Borromean windows of AABC and its parts, in Gaussian wells

Particles move in the three-dimensional continuum at zero total momentum, with H = Σkᵢpᵢ² + gΣxᵢⱼ v(rᵢⱼ), p = −i∇ and v(r) = −exp(−r²). Here k = ħ²/2m is 1/4 for A, 1/10 for B and 1 for C, and x is 1.1 for AA, 1 for AB, 3.6 for AC and 0 for BC. Like particles are bosons. For AAB, AAC, ABC and AABC, numbered as written, bound the critical g above which H has negative spectrum. Which can be bound while none of their parts is?

Bounds are rounded outwards (lower ones down, upper ones up), which can only narrow a proved window. The table's ratios come from the printed bounds, and are also rounded outwards.

Counting nodes at zero energy shows that p² + gv first binds at g₀ ∈ [2.684, 2.6841]. So a pair binds at g₀(kᵢ + kⱼ)/x, which is in [1.220, 1.221] for AA, [0.939, 0.940] for AB and [0.931, 0.932] for AC.
If the kinetic energy T is at least Σaᵢⱼpᵢⱼ², with each pᵢⱼ conjugate to rᵢⱼ, then H ≥ 0 for g ≤ g₀ min(a/x). The naive shares (kᵢ + kⱼ)/(number of bodies − 1) drop each pair's overall motion, and Hall and Post's (kᵢ + kⱼ)(mᵢ + mⱼ)/Σm do not. Better still, take a simplex with squared edges Dᵢⱼ, put (Dⱼₗ − Dᵢₗ)/2Dᵢⱼ of each spectator's pₗ into pᵢⱼ, match T whenever pᵢ = −pⱼ and the rest vanish, and tune D until a is nearly proportional to x. Shares and their equations are exact rationals, used unrounded, and decimals of a/x are rounded down. In the other direction, a trial state has negative energy above g = ⟨T⟩/⟨−Σxv⟩.

AAB. For AA and AB, the naive a/x = (5/22, 7/40) gives 0.469, and Hall and Post's (0.2020, 0.2722) gives 0.542. Edges D₁₂ = 49 and D₁₃ = 37 give p₁₂ = (p₁ − p₂)/2 and p₁₃ = (p₁ − p₃)/2 − (6/37)p₂. Matching needs
a₁₂ + 0.8769 a₁₃ ≈ 0.5
(1/4) a₁₂ + 1.1141 a₁₃ ≈ 0.35
so T ≈ 0.2795 p₁₂² + 0.2514 (p₁₃² + p₂₃²). Now a/x ≥ (0.2541, 0.2514), and nothing binds up to 0.674. A Gaussian with ⟨r²⟩ ≈ (3.61, 2.78) has ⟨T⟩ ≤ 0.5808 and ⟨Σxv⟩ ≤ −0.5893, so its energy is negative from g = 0.986.

AAC. For AA and AC, the naive a/x = (5/22, 0.1736) gives 0.465, and Hall and Post's (0.4040, 0.1929) gives 0.517. Edges D₁₂ = 3 and D₁₃ = 4 give p₁₂ = (p₁ − p₂)/2 and p₁₃ = (p₁ − p₃)/2 + (1/8)p₂. Matching needs
a₁₂ + (9/32) a₁₃ = 1/2
(1/4) a₁₂ + (89/64) a₁₃ = 5/4
so T = (44/169) p₁₂² + (144/169) (p₁₃² + p₂₃²). Now a/x ≥ (0.2366, 0.2366), and nothing binds up to 0.635. A Gaussian with ⟨r²⟩ ≈ (2.43, 3.13) has ⟨T⟩ ≤ 1.466 and ⟨Σxv⟩ ≤ −1.586, so its energy is negative from g = 0.925.

ABC. For AB and AC, the naive a/x = (7/40, 0.1736) gives 0.465, and Hall and Post's (0.3266, 0.1157) gives only 0.310. Edges D₁₂ = 17, D₁₃ = 55 and D₂₃ = 60 give p₁₂ = (p₁ − p₂)/2 + (5/34)p₃, p₁₃ = (p₁ − p₃)/2 + (43/110)p₂ and p₂₃ = (p₂ − p₃)/2 + (19/60)p₁. Matching needs
a₁₂ + 0.0119 a₁₃ + 0.0336 a₂₃ ≈ 0.35
0.1246 a₁₂ + a₁₃ + 0.6669 a₂₃ ≈ 1.25
0.4187 a₁₂ + 0.7937 a₁₃ + a₂₃ ≈ 1.1
so T ≈ 0.3356 p₁₂² + 1.207 p₁₃² + 0.001114 p₂₃². Now a/x ≥ (0.3355, 0.3354), and nothing binds up to 0.900. A Gaussian with ⟨r²⟩ ≈ (2.60, 3.15, 4.78) has ⟨T⟩ ≤ 1.162 and ⟨Σxv⟩ ≤ −0.8802, so its energy is negative from g = 1.321.

AABC. For AA, AB and AC, the naive a/x = (5/33, 0.1166, 0.1157) gives 0.310, and Hall and Post's (0.1913, 0.2578, 0.09137) gives only 0.245. Edges D₁₂ = 33, D₁₃ = 29, D₁₄ = 57 and D₃₄ = 62 give p₁₂ = (p₁ − p₂)/2, p₁₃ = (p₁ − p₃)/2 − (2/29)p₂ + (5/58)p₄, p₁₄ = (p₁ − p₄)/2 + (4/19)p₂ + (11/38)p₃ and p₃₄ = (p₃ − p₄)/2 + (7/31)(p₁ + p₂). Matching needs
a₁₂ + 0.6474 a₁₃ + 0.1676 a₁₄ ≈ 0.5
(1/4) a₁₂ + 1.1858 a₁₃ + 0.0506 a₁₄ + 0.0752 a₃₄ ≈ 0.35
(1/4) a₁₂ + 0.1953 a₁₃ + 1.5048 a₁₄ + 0.5268 a₃₄ ≈ 1.25
0.6873 a₁₃ + 1.2465 a₁₄ + a₃₄ ≈ 1.1
so T ≈ 0.2340 p₁₂² + 0.2132 (p₁₃² + p₂₃²) + 0.7635 (p₁₄² + p₂₄²) + 0.001811 p₃₄². Now a/x ≥ (0.2127, 0.2131, 0.2120), and nothing binds up to 0.569. A Gaussian with ⟨r²⟩ ≈ (2.38, 2.35, 3.53, 4.20) has ⟨T⟩ ≤ 1.609 and ⟨Σxv⟩ ≤ −1.921, so its energy is negative from g = 0.838.

Sums of correlated Gaussians (their number and time in brackets) give upper bounds. A cluster also has negative spectrum once any part of it does, which gives the better upper bound 0.932 for ABC (from AC). The last column is the critical g relative to the g at which one of the cluster's pairs first binds, so it is at most 1.
cluster | critical g ≥ | ≤, small basis | ≤, large basis | ratio
AAB | 0.674 | 0.808 (8, 0.2 s) | 0.804 (32, 1.2 s) | [0.717, 0.857]
AAC | 0.635 | 0.760 (8, 0.1 s) | 0.757 (32, 1.2 s) | [0.681, 0.814]
ABC | 0.900 | 0.953 (8, 0.2 s) | 0.933 (32, 0.8 s) | [0.965, 1.000]
AABC | 0.569 | 0.706 (10, 0.3 s) | 0.701 (48, 4.6 s) | [0.610, 0.753]
AAB is bound with no bound part for 0.804 < g ≤ 0.939. AAC is bound with no bound part for 0.757 < g ≤ 0.931. For ABC no window below the pair's 0.931 is proved. AABC has negative spectrum before any pair does, but AAC is only excluded up to 0.635, so which of them binds first is undecided.